Random pinning in a harmonic three-dimensional Lieb lattice: the zero-point energy

Atoms of mass 1 (A) and 1/4 (B) on the infinite three-dimensional Lieb lattice (A sites at the corners of cubes and B sites on their edges) have one displacement x each. An A site (1/4 of all) has 6 neighbours, and a B site has 2 neighbours. A bond costs ½K(x_i − x_j)², with K = 1, and each site has a tether ½x². Independently, with probability 1/5, each tether is removed.
Bound the quantum ground-state energy per atom, e, with ħ = 1.

Bounds and ranges, including those in percent, are rounded outwards (lower ends down, upper ends up). Gaps and other percentages come from the printed bounds.

Let ξ = 1 or 0 be the factor on a tether's stiffness, so that ξ_k = ⟨ξᵏ⟩ = 0.8 for every k ≥ 1. With D the force-constant matrix in mass-weighted coordinates, e = ½ tr √D per atom. This is 1.599459 to 1.599460 if every ξ = 1, and 1.312964 to 1.313048 if every ξ = 0. It is jointly concave in the ξ's and, as a trace norm, jointly convex in their square roots. By Jensen's inequality, the uniform crystal with ξ = 0.8 gives e ≤ 1.5478, and that with ξ = 0.64 = ⟨√ξ⟩² gives e ≥ 1.5048. Raising one ξ lowers D^(−1/2), and with it the slope of e in any other, so e is also concave in the probability. Two pure domains thus give e ≥ 4/5 × 1.599459 + 1/5 × 1.312964 ≥ 1.5421.

At most μ₀ = 1 mode per atom can have ω > 0. The moments μ_k = tr Dᵏ per atom are sums over closed walks on the atoms. Staying has the weight (6 + ξ)/m on A and (2 + ξ)/m on B, and stepping along a bond −K/m. Using one tether j times brings a factor ξ_j:
μ₁ = 15/2 + (13/4)ξ₁ = 10.1
μ₂ = 69 + 51ξ₁ + (49/4)ξ₂ = 119.6
μ₃ = 690 + 693ξ₁ + (585/2)ξ₂ + (193/4)ξ₃ = 1517
μ₄ = 7284 + 8952ξ₁ + 5070ξ₂ + 96ξ₁² + 1542ξ₃ + (769/4)ξ₄ = 19950.44

Now 2e sums ω over the modes, and μ_k sums ω²ᵏ. By Hölder's inequality, e ≤ ½√(μ₀μ₁) ≤ 1.5891 and e ≥ ½√(μ₁³/μ₂) ≥ 1.4675. Polynomials that are nonnegative for ω ≥ 0 and have no odd power beyond ω, summed over the modes, do better:
(ω − 2)²(ω − 4)²(ω² + 12ω + 44) = ω⁶ − 48ω⁴ + 1200ω² − 3456ω + 2816 ≥ 0, so 6912e ≤ 2816μ₀ + 1200μ₁ − 48μ₂ + μ₃, or e ≤ 1.5498.
ω(ω − 3)²(ω − 4)²(61ω³ + 854ω² + 4309ω + 8232) = 61ω⁸ − 3194ω⁶ + 64621ω⁴ − 762480ω² + 1185408ω ≥ 0, so 2370816e ≥ 762480μ₁ − 64621μ₂ + 3194μ₃ − 61μ₄, or e ≥ 1.5187.

Such polynomials with n double roots need the moments up to μ_2n, and the best roots are Gauss nodes. The moments are exact, from an expansion in the fluctuations of ξ with the listed number of terms.
n | μ_2n/μ_(2n−1) | terms | e ≥ | e ≤ | gap/upper bound | seconds from n − 1 to n
2 | 13.2 | 44 | 1.5267 | 1.5463 | 1.3% | 0.002
3 | 13.7 | 148 | 1.5404 | 1.5435 | 0.20% | 0.003
4 | 14.2 | 476 | 1.54244 | 1.54318 | 0.048% | 0.003
5 | 14.5 | 1436 | 1.542903 | 1.543112 | 0.014% | 0.006
6 | 14.8 | 4340 | 1.543056 | 1.543102 | 0.0030% | 0.01
8 | 15.2 | 38428 | 1.543094 | 1.543098 | 0.00026% | 0.2
In all, 1.543094 ≤ e ≤ 1.543098.

The random mixture lies 0.059% to 0.061% above two pure domains. At other probabilities, with n = 11:
probability | μ₁ | μ₂ | e ≥ | e ≤ | excess over domains
0.1 | 10.425 | 125.925 | 1.571321 | 1.571322 | 0.031% to 0.033%
0.25 | 9.9375 | 116.4375 | 1.528951 | 1.528952 | 0.071% to 0.074%
0.5 | 9.125 | 100.625 | 1.457839 | 1.457842 | 0.108% to 0.112%
0.75 | 8.3125 | 84.8125 | 1.385963 | 1.385977 | 0.094% to 0.101%
0.9 | 7.825 | 75.325 | 1.342336 | 1.342386 | 0.048% to 0.058%